Lower bounds from smaller clusters, for charges (−1, −1, +4, −1, −1) of masses (10, 5, 1, 1, 1)

Five point charges move in continuous three-dimensional space, with H = Σ pᵢ²/2mᵢ + Σᵢ<ⱼ qᵢqⱼ/rᵢⱼ and ħ = 1. Particles 1 to 5 have charges −1, −1, +4, −1, −1 and masses 10, 5, 1, 1, 1. E is the bottom of the spectrum, at zero total momentum, with identical particles symmetric in space. Labels such as 13 name groups of particles. Bound E by splitting H.

Bounds are rounded outwards (lower ones down, upper ones up). Gaps, and percentages of them, come from the printed numbers.

If H is split into pieces, E is at least the sum of their ground energies. An attraction −g/r with kinetic energy νk²/2, where the momentum k is conjugate to the separation, has the ground energy −g²/(2ν). An isolated pair has ν = 1/mᵢ + 1/mⱼ:
attracting pairs | g | ν | energy alone
13 | 4 | 1.1 | −80/11
23 | 4 | 1.2 | −20/3
34, 35 | 4 | 2 | −4

Drop the repulsions (12, 14, 15, 24, 25, 45) and divide each particle's kinetic energy equally among its attractions. Rounded down, the pairs get ν₁₃ = 0.35; ν₂₃ = 0.45; ν₃₄ = ν₃₅ = 1.25, so E ≥ −½[16/0.35 + 16/0.45 + 2 × 16/1.25] ≥ −53.435. Better, particle 3 gives 0.55 to 13 and 0.45 to 23. Then ν₁₃ = ν₂₃ = 0.65; ν₃₄ = ν₃₅ = 1, and E ≥ −½[2 × 16/0.65 + 2 × 16/1] ≥ −40.616.

At zero total momentum p₁ can be eliminated, and any combination Σcₙpₙ with cⱼ − cᵢ = 1 (and c₁ = 0) is conjugate to the separation of i and j. A semidefinite program picks
k₁₃ = 0.39p₂ + p₃ + 0.386p₄ + 0.386p₅, ν₁₃ = 0.774
k₂₃ = −0.468p₂ + 0.532p₃ + 0.02p₄ + 0.02p₅, ν₂₃ = 0.829
k₃₄ = −0.008p₂ − 0.176p₃ + 0.824p₄ − 0.007p₅, ν₃₄ = 1.447
k₃₅ = −0.008p₂ − 0.176p₃ − 0.007p₄ + 0.824p₅, ν₃₅ = 1.447
To three decimals, Σνk² is 0.299p₂² + 1.098p₃² + 1.098p₄² + 1.098p₅² + 0.199p₂·p₃ + 0.199p₂·p₄ + 0.199p₂·p₅ + 0.199p₃·p₄ + 0.199p₃·p₅ + 0.198p₄·p₅, and twice the kinetic energy is 0.3p₂² + 1.1p₃² + 1.1p₄² + 1.1p₅² + 0.2p₂·p₃ + 0.2p₂·p₄ + 0.2p₂·p₅ + 0.2p₃·p₄ + 0.2p₃·p₅ + 0.2p₄·p₅. Unrounded, the latter minus the former is positive semidefinite. So E ≥ −½[16/0.774 + 16/0.829 + 2 × 16/1.447] ≥ −31.044.

A triple can also keep part of a repulsion. Each takes a positive part of the kinetic form, which fixes its three ν (rounded here, with their shares of the isolated values; the rest of each is spent in triples that lack that pair). Its energy is at least inf (hφ)/φ for its Hamiltonian h and any φ > 0 (Barta). Here log φ is a polynomial of 255 terms in compactified distances, and Bernstein expansions verify the infimum. With optimized shares:
123: potential −2.52/r₁₃ − 2.6/r₂₃ + 1/r₁₂, with ν₁₃ = 0.6709 (61%), ν₂₃ = 0.7571 (63%), ν₁₂ = 0.1262 (42%). Its pair 13 alone would have −4.733, and the triple is above −8.4387.
134 (and likewise 135): potential −0.74/r₁₃ − 1.52/r₃₄ + 1/r₁₄, with ν₁₃ = 0.1721 (16%), ν₃₄ = 0.6044 (30%), ν₁₄ = 0.2558 (23%). Its pair 34 alone would have −1.911, and the triple is above −2.0653.
234 (and likewise 235): potential −0.7/r₂₃ − 1.44/r₃₄ + 1/r₂₄, with ν₂₃ = 0.1690 (14%), ν₃₄ = 0.5711 (29%), ν₂₄ = 0.2662 (22%). Its pair 34 alone would have −1.815, and the triple is above −1.8266.
345: potential −1.04/r₃₄ − 1.04/r₃₅ + 1/r₄₅, with ν₃₄ = 0.4612 (23%), ν₃₅ = 0.4612 (23%), ν₄₅ = 0.4403 (22%). Its pair 34 alone would have −1.173, and the triple is above −1.2645.
So E ≥ −8.4387 − 2 × 2.0653 − 2 × 1.8266 − 1.2645 ≥ −17.487.

From above, 300 correlated Gaussians give E ≤ −16.659, in ball arithmetic. Relative to that energy:
pieces | E ≥ | gap | seconds
pairs, equal shares | −53.435 | 221% | –
pairs, tuned shares | −40.616 | 144% | –
pairs, mixed momenta | −31.044 | 86% | 0.03
triples | −17.487 | 5.0% | 92
Thus −17.487 ≤ E ≤ −16.659, from the row for triples. Triples close 94% of the gap that pairs leave.

The rest is uncertified. The triples' own trial energies add up to −17.414, so up to about 8.8% of their gap comes from bounding them, and the rest from the splitting. With the repulsions dropped, the best triples would give about −30.2. In the Gaussian state the repulsion is 3.21 (12), 2.68 (14, 15), 2.58 (24, 25) and 0.838 (45), or 65% of the pairs' gap of 14.385. Each triple's mean in that state exceeds its bound. The last column is the loss, relative to |E|, of the best splitting without that triple and its copies.
triple | mean | excess, over all copies | loss without it
123 | −8.2863 | 0.1524 | 24%
134 (×2) | −1.9259 | 0.2788 | 19%
234 (×2) | −1.6840 | 0.2852 | 18%
345 | −1.1540 | 0.1105 | 5.3%

The relaxations' optimal ⟨1/r⟩, beside the Gaussian state's:
pairs | coupling | pairs' optimum | triples' optimum | Gaussians
12 | +1 | dropped | 3.0 | 3.21
13 | −4 | 5.17 | 4.1 | 4.09
14, 15 | +1 | dropped | 1.3 | 1.34
23 | −4 | 4.83 | 3.7 | 3.72
24, 25 | +1 | dropped | 1.2 | 1.29
34, 35 | −4 | 2.76 | 1.6 | 1.42
45 | +1 | dropped | 0.76 | 0.838